BeC₄²⁷⁺ as a regular pentagon: a two-sided bound from Temple's inequality, with the next level bounded by Sturmians

An electron moves around these fixed nuclei, with positions (x, y, z) in bohr:
  1: charge 4 at (0.277, 0, 0)
  2: charge 6 at (0.113, 0.227, 0)
  3: charge 6 at (−0.154, 0.14, 0)
  4: charge 6 at (−0.154, −0.14, 0)
  5: charge 6 at (0.113, −0.227, 0)
E is the ground-state energy. In atomic units, without the constant repulsion between the nuclei, H = −∇²/2 + V, where V is the sum over the nuclei of −(charge)/(distance from the nucleus). Write Δ for ∇².
A variational calculation with many Gaussians gives E ≈ −92.81 (computed). It guides the search, but the proof does not rely on it. The task is to bound E from both sides, without a basis set. Proved bounds are rounded outwards at each step, and the window comes from the printed bounds.

Let E₁ be the next level among states that are even in y and z, as the lowest one is. On these states (H − E)(H − E₁) ≥ 0, as no level lies between. For a trial state with mean ⟨H⟩ < E₁ and variance σ² = ⟨H²⟩ − ⟨H⟩², that gives
  ⟨H⟩ − σ²/(E₁ − ⟨H⟩) ≤ E ≤ ⟨H⟩ (Temple's inequality).
E₁ may be replaced by a proved lower bound that is still above ⟨H⟩, but not by a variational estimate, which is too high. So first bound E₁ from below.

Let T = (k² − ∇²)/2. By the Birman–Schwinger principle, H has as many levels below −k²/2 as −kT⁻¹V has eigenvalues above k. For one nucleus of charge Z, that operator's eigenvalues are Z/n, and its eigenfunctions are the Sturmians of shell n, which are hydrogen-like orbitals that all have the exponent k. Keep the shells n ≤ N on each nucleus, and raise its other eigenvalues to Z/(N + 1). In the inner product ⟨f|T|g⟩, that gives
  −kT⁻¹V ≤ C + F,
where the number C is the sum of Z/(N + 1) over the nuclei, and F is the sum of Z(1/n − 1/(N + 1)) times the projection on each shell that is kept. F has finite rank, so its eigenvalues are those of a small matrix of the Sturmians' overlaps. These are polynomials times exponentials, such as (1 + kR) exp(−kR) for two 1s Sturmians a distance R apart. If C plus F's second largest eigenvalue on these states is at most k, then E₁ ≥ −k²/2. Each step tries one more shell on each group of nuclei, up to N = 3, and keeps the best if it gains enough. Here are the smallest such k, rounded up, as shells are added, where N is listed for the groups of nuclei {1}, {2, 5} and {3, 4}:
  N | size of the matrix | C | k | F's two largest eigenvalues | −k²/2, rounded down
  1, 1, 1 | 3 | 14.000 | 17 | 3.261, 2.927 | −144.5
  2, 1, 1 | 5 | 13.333 | 16.4 | 3.352, 2.991 | −134.5
  1, 2, 1 | 6 | 12.000 | 15.3 | 4.179, 3.245 | −117.1
  1, 1, 2 | 6 | 12.000 | 15.2 | 4.476, 3.140 | −115.6 (kept)
  2, 1, 2 | 8 | 11.333 | 14.7 | 4.572, 3.323 | −108.1
  1, 2, 2 | 9 | 10.000 | 14 | 5.091, 3.957 | −98.0 (kept)
  1, 1, 3 | 12 | 11.000 | 14.6 | 5.329, 3.497 | −106.6
  2, 2, 2 | 11 | 9.333 | 13.5 | 5.372, 4.067 | −91.2
  1, 3, 2 | 15 | 9.000 | 13.4 | 5.867, 4.396 | −89.8 (kept)
  1, 2, 3 | 15 | 9.000 | 13.5 | 6.020, 4.396 | −91.2
  2, 3, 2 | 17 | 8.333 | 12.9 | 6.274, 4.554 | −83.3 (kept)
  1, 3, 3 | 21 | 8.000 | 13 | 6.850, 4.896 | −84.5
  3, 3, 2 | 21 | 8.000 | 12.7 | 6.599, 4.683 | −80.7
  2, 3, 3 | 23 | 7.333 | 12.5 | 7.301, 5.143 | −78.2 (kept)
  3, 3, 3 | 27 | 7.000 | 12.3 | 7.651, 5.298 | −75.7 (kept)
At k = 12.3, the condition was verified in interval arithmetic, which proves E₁ ≥ −75.7.

Terms that are alike share a coefficient, and are written as sums:
  Σ is over all the nuclei
  Σ_A is over nucleus 1
  Σ_B is over nuclei 2 and 5
  Σ_C is over nuclei 3 and 4
  Σ_K is over the pairs (1, 2) and (1, 5), 0.28 apart
  Σ_L is over the pairs (2, 3) and (5, 4), 0.28 apart
  Σ_M is over the pair (3, 4), 0.28 apart
Inside a sum, a is the electron's distance from the first nucleus and b from the second. So |∇a| = 1 and Δa = 2/a, and c = ∇a·∇b is the cosine of the angle between the directions to the two nuclei. Also r² = x² + y² + z².

Now take ψ = P, with P a combination of Slater-like functions, so that Hψ = VP − ΔP/2. The variance is the mean square of Hψ/ψ − ⟨H⟩, the deviation of the local energy. The tables of regions show where that is large, but do not steer the search. Each round scans a fixed list of functions, with exponents and constants sized from the variational calculation, skipping any that are nearly combinations of those in use. Of the candidates that do not raise ⟨H⟩ too far, it keeps the one that gives the least σ². The others shown are sampled afterwards, favouring a low σ² or ⟨H⟩ but leaving out near-ties with the one kept. These rounds are only computed, and the last state is then treated rigorously.

Using the computed E, draw an exponent at random near 0.9√(−2E), and round it. Start with equal orbitals on all the nuclei, P = Σ(exp(−13a)).
Then ⟨H⟩ ≈ −77.78 and σ² ≈ 6000. Temple's correction is about 6000/2.1 ≈ 2900.

Round 1. The variance comes from these regions:
  region | probability | share of σ² | mean deviation there
  within 0.1 of nucleus 1 | 8% | 29% | 70
  within 0.1 of nucleus 2 or 5 | 16% | 30% | 42
  within 0.1 of nucleus 3 or 4 | 16% | 29% | 39
  in between | 59% | 12% | −32
  over 0.3 from every nucleus | 1% | under 0.5% | −31
Some of the candidates have these Laplacians:
  f = exp(−13√(0.1 + r²)), Δf = (169r²/(0.1 + r²) + 13r²/((0.1 + r²)√(0.1 + r²)) − 39/√(0.1 + r²)) exp(−13√(0.1 + r²)).
  f = Σ_K((a + b) exp(−6.5a − 6.5b)), Δf = Σ_K((2/a − 13(a + b)/a + 2/b − 13(a + b)/b − 26(1 + c) + 84.5(1 + c)(a + b)) exp(−6.5a − 6.5b)).
  f = Σ_L((a + b) exp(−6.5a − 6.5b)), Δf = Σ_L((2/a − 13(a + b)/a + 2/b − 13(a + b)/b − 26(1 + c) + 84.5(1 + c)(a + b)) exp(−6.5a − 6.5b)).
  f = Σ_L(exp(−13b)/(0.5 + a)), Δf = Σ_L((−26/(b(0.5 + a)) + 169/(0.5 + a) − 2/(a(0.5 + a)²) + 26c/(0.5 + a)² + 2/(0.5 + a)³) exp(−13b)).
With the coefficients that minimize σ² for each of the 90 candidates, the results include:
  function | its coefficient | ⟨H⟩ | σ²
  exp(−13√(0.1 + r²)) | 140 | −91.07 | 209
  Σ_K((a + b) exp(−6.5a − 6.5b)) | 60 | −82.65 | 240
  Σ_L((a + b) exp(−6.5a − 6.5b)) | 44 | −90.65 | 149
  Σ_L(exp(−13b)/(0.5 + a)) | 0.41 | −78.53 | 5860
Keep Σ_L((a + b) exp(−6.5a − 6.5b)). Rounded, P = Σ(exp(−13a)) + 40 Σ_L((a + b) exp(−6.5a − 6.5b)).
Then ⟨H⟩ ≈ −90.7 and σ² ≈ 150. Temple's correction is about 150/15 ≈ 10.

Round 2. The variance comes from these regions:
  region | probability | share of σ² | mean deviation there
  within 0.1 of nucleus 1 | 1% | 18% | 5
  within 0.1 of nucleus 2 or 5 | 9% | 3% | 1
  within 0.1 of nucleus 3 or 4 | 10% | 8% | −7
  in between | 75% | 68% | within ±0.5
  over 0.3 from every nucleus | 5% | 3% | 7
Some of the candidates have these Laplacians:
  f = Σ_M(exp(−6.5a − 6.5b)), Δf = Σ_M((−13/a − 13/b + 84.5(1 + c)) exp(−6.5a − 6.5b)).
  f = Σ_K(exp(−6.5a − 6.5b)/(a + b)), Δf = Σ_K((−13/(a(a + b)) − 13/(b(a + b)) + 84.5(1 + c)/(a + b) − 2/(a(a + b)²) − 2/(b(a + b)²) + 26(1 + c)/(a + b)² + 4(1 + c)/(a + b)³) exp(−6.5a − 6.5b)).
  f = Σ_K((a − b) exp(−13a)), Δf = Σ_K((2/a − 2/b − 52 + 26b/a + 169a − 169b + 26c) exp(−13a)).
  f = Σ_L(exp(−2.6a − 10.4b)), Δf = Σ_L((−5.2/a − 20.8/b + 6.76(17 + 8c)) exp(−2.6a − 10.4b)).
  f = Σ_B(a² exp(−13a)), Δf = Σ_B((6 − 78a + 169a²) exp(−13a)).
With the coefficients that minimize σ² for each of the 89 candidates, the results include:
  function | its coefficient | ⟨H⟩ | σ²
  Σ_M(exp(−6.5a − 6.5b)) | 11 | −91.39 | 92.1
  Σ_K(exp(−6.5a − 6.5b)/(a + b)) | no gain (meaning under about 1%)
  Σ_K((a − b) exp(−13a)) | 1.0 | −90.68 | 119
  Σ_L(exp(−2.6a − 10.4b)) | 2.0 | −90.72 | 134
  exp(−13√(0.1 + r²)) | 73 | −92.08 | 95.8
  Σ_B(a² exp(−13a)) | no gain
Keep Σ_M(exp(−6.5a − 6.5b)). Rounded, P = Σ(exp(−13a)) + 50 Σ_L((a + b) exp(−6.5a − 6.5b)) + 10 Σ_M(exp(−6.5a − 6.5b)).
Then ⟨H⟩ ≈ −91.4 and σ² ≈ 93. Temple's correction is about 93/16 ≈ 5.8.

Round 3. The variance comes from these regions:
  region | probability | share of σ² | mean deviation there
  within 0.1 of nucleus 1 | 1% | 12% | −5
  within 0.1 of nucleus 2 or 5 | 6% | 8% | −5
  within 0.1 of nucleus 3 or 4 | 14% | 8% | −2
  in between | 75% | 69% | within ±0.5
  over 0.3 from every nucleus | 4% | 3% | 6
Some of the candidates have these Laplacians:
  f = Σ_K(ab exp(−10a − 10b)), Δf = Σ_K((2a/b + 2b/a − 20a(2 + c) − 20b(2 + c) + 2c + 200ab(1 + c)) exp(−10a − 10b)).
  f = Σ_K(exp(−13a)/(0.2 + b)), Δf = Σ_K((−26/(a(0.2 + b)) + 169/(0.2 + b) − 2/(b(0.2 + b)²) + 26c/(0.2 + b)² + 2/(0.2 + b)³) exp(−13a)).
  f = Σ_A(a exp(−13a)), Δf = Σ_A((2/a − 52 + 169a) exp(−13a)).
With the coefficients that minimize σ² for each of the 88 candidates, the results include:
  function | its coefficient | ⟨H⟩ | σ²
  exp(−13√(0.1 + r²)) | 71 | −92.26 | 60.3
  Σ_K(ab exp(−10a − 10b)) | 190 | −91.87 | 70.2
  Σ_K(exp(−13a)/(0.2 + b)) | −0.14 | −91.27 | 81.1
  Σ_A(a exp(−13a)) | 7.9 | −91.68 | 73.0
Keep exp(−13√(0.1 + r²)). Rounded, P = Σ(exp(−13a)) + 30 Σ_L((a + b) exp(−6.5a − 6.5b)) + 7 Σ_M(exp(−6.5a − 6.5b)) + 70 exp(−13√(0.1 + r²)).
Then ⟨H⟩ ≈ −92.2 and σ² ≈ 62. Temple's correction is about 62/17 ≈ 3.6.

Round 4. The variance comes from these regions:
  region | probability | share of σ² | mean deviation there
  within 0.1 of nucleus 1 | 1% | 22% | −1
  within 0.1 of nucleus 2 or 5 | 6% | 14% | −9
  within 0.1 of nucleus 3 or 4 | 13% | 15% | −5
  in between | 76% | 46% | 1
  over 0.3 from every nucleus | 4% | 3% | 5
Some of the candidates have these Laplacians:
  f = Σ_K((a² − b²) exp(−20a)), Δf = Σ_K((−120a + 40b²/a + 400a² − 400b² + 80bc) exp(−20a)).
  f = Σ_M(b² exp(−13a) + a² exp(−13b)), Δf = Σ_M((6 − 26b²/a + 169b² − 52bc) exp(−13a) + (6 − 26a²/b + 169a² − 52ac) exp(−13b)).
  f = Σ_L(b exp(−13a)), Δf = Σ_L((2/b − 26b/a + 169b − 26c) exp(−13a)).
  f = Σ_C(exp(−13a)/(0.2 + a)), Δf = Σ_C((−26/(a(0.2 + a)) + 169/(0.2 + a) − 2/(a(0.2 + a)²) + 26/(0.2 + a)² + 2/(0.2 + a)³) exp(−13a)).
With the coefficients that minimize σ² for each of the 87 candidates, the results include:
  function | its coefficient | ⟨H⟩ | σ²
  Σ_K(ab exp(−10a − 10b)) | 170 | −92.59 | 34.5
  Σ_K((a² − b²) exp(−20a)) | 2.9 | −92.40 | 36.6
  Σ_M(b² exp(−13a) + a² exp(−13b)) | 4.5 | −92.18 | 55.3
  Σ_L(b exp(−13a)) | 0.57 | −92.27 | 59.4
  Σ_C(exp(−13a)/(0.2 + a)) | 0.055 | −92.25 | 56.2
Keep Σ_K(ab exp(−10a − 10b)). Rounded, P = Σ(exp(−13a)) + 16 Σ_L((a + b) exp(−6.5a − 6.5b)) + 4 Σ_M(exp(−6.5a − 6.5b)) + 50 exp(−13√(0.1 + r²)) + 170 Σ_K(ab exp(−10a − 10b)).
Then ⟨H⟩ ≈ −92.6 and σ² ≈ 35. Temple's correction is about 35/17 ≈ 2.1.

Round 5. The variance comes from these regions:
  region | probability | share of σ² | mean deviation there
  within 0.1 of nucleus 1 | 2% | 13% | 6
  within 0.1 of nucleus 2 or 5 | 7% | 26% | −7
  within 0.1 of nucleus 3 or 4 | 12% | 21% | −2
  in between | 76% | 37% | 0.6
  over 0.3 from every nucleus | 3% | 3% | 3
Some of the candidates have these Laplacians:
  f = x exp(−13√(0.03 + r²))/(0.03 + r²), Δf = (−65x/((0.03 + r²)√(0.03 + r²)) − 10x/(0.03 + r²)² + 169r²x/(0.03 + r²)² + 65r²x/((0.03 + r²)²√(0.03 + r²)) + 8r²x/(0.03 + r²)³) exp(−13√(0.03 + r²)).
  f = Σ_C(a exp(−20a)), Δf = Σ_C((2/a − 80 + 400a) exp(−20a)).
  f = Σ_L(exp(−6.5a − 6.5b)), Δf = Σ_L((−13/a − 13/b + 84.5(1 + c)) exp(−6.5a − 6.5b)).
  f = Σ_L(exp(−13a − 6.5b)), Δf = Σ_L((−26/a − 13/b + 211.25 + 169c) exp(−13a − 6.5b)).
With the coefficients that minimize σ² for each of the 86 candidates, the results include:
  function | its coefficient | ⟨H⟩ | σ²
  Σ_K((a + b) exp(−6.5a − 6.5b)) | −1.9 | −92.59 | 33.8
  x exp(−13√(0.03 + r²))/(0.03 + r²) | no gain
  Σ_C(a exp(−20a)) | 2.7 | −92.61 | 29.8
  Σ_L(exp(−6.5a − 6.5b)) | 3.8 | −92.69 | 18.0
  Σ_L(exp(−13a − 6.5b)) | 2.7 | −92.68 | 20.7
Keep Σ_L(exp(−6.5a − 6.5b)). Rounded, P = Σ(exp(−13a)) + 10 Σ_L((a + b) exp(−6.5a − 6.5b)) + 5 Σ_M(exp(−6.5a − 6.5b)) + 74 exp(−13√(0.1 + r²)) + 200 Σ_K(ab exp(−10a − 10b)) + 3.8 Σ_L(exp(−6.5a − 6.5b)).
Then ⟨H⟩ ≈ −92.7 and σ² ≈ 18. Temple's correction is about 18/17 ≈ 1.1.

Round 6. The variance comes from these regions:
  region | probability | share of σ² | mean deviation there
  within 0.1 of nucleus 1 | 2% | 11% | within ±0.5
  within 0.1 of nucleus 2 or 5 | 7% | 36% | −5
  within 0.1 of nucleus 3 or 4 | 12% | 18% | −1
  in between | 76% | 34% | 0.6
  over 0.3 from every nucleus | 3% | 1% | 0.6
Some of the candidates have these Laplacians:
  f = Σ_K(exp(−6.5a − 13b)), Δf = Σ_K((−13/a − 26/b + 211.25 + 169c) exp(−6.5a − 13b)).
  f = Σ_C(a exp(−13a)), Δf = Σ_C((2/a − 52 + 169a) exp(−13a)).
  f = Σ_M(b exp(−13a) + a exp(−13b)), Δf = Σ_M((2/b − 26b/a + 169b − 26c) exp(−13a) + (2/a − 26a/b + 169a − 26c) exp(−13b)).
With the coefficients that minimize σ² for each of the 85 candidates, the results include:
  function | its coefficient | ⟨H⟩ | σ²
  Σ_K(exp(−6.5a − 13b)) | 2.6 | −92.757 | 9.15
  Σ_C(a exp(−13a)) | 2.9 | −92.728 | 13.3
  Σ_M(b² exp(−13a) + a² exp(−13b)) | −2.0 | −92.717 | 16.6
  Σ_M(b exp(−13a) + a exp(−13b)) | −0.70 | −92.718 | 16.5
Keep Σ_K(exp(−6.5a − 13b)). Rounded, P = Σ(exp(−13a)) + 13 Σ_L((a + b) exp(−6.5a − 6.5b)) + 6 Σ_M(exp(−6.5a − 6.5b)) + 80 exp(−13√(0.1 + r²)) + 220 Σ_K(ab exp(−10a − 10b)) + 4 Σ_L(exp(−6.5a − 6.5b)) + 2.6 Σ_K(exp(−6.5a − 13b)).
Then ⟨H⟩ ≈ −92.76 and σ² ≈ 9.2. Temple's correction is about 9.2/17 ≈ 0.54.
One more round still finds a gain, but only six rounds were planned, so stop here.

For the last state kept, integration with interval arithmetic on boxes, with separate bounds at the nuclei and far away, gives −92.789 ≤ ⟨H⟩ ≤ −92.727 and σ² ≤ 9.38. Temple's correction is at most 9.38/17.0 ≤ 0.552, which proves −93.341 ≤ E ≤ −92.727, a window of 0.61.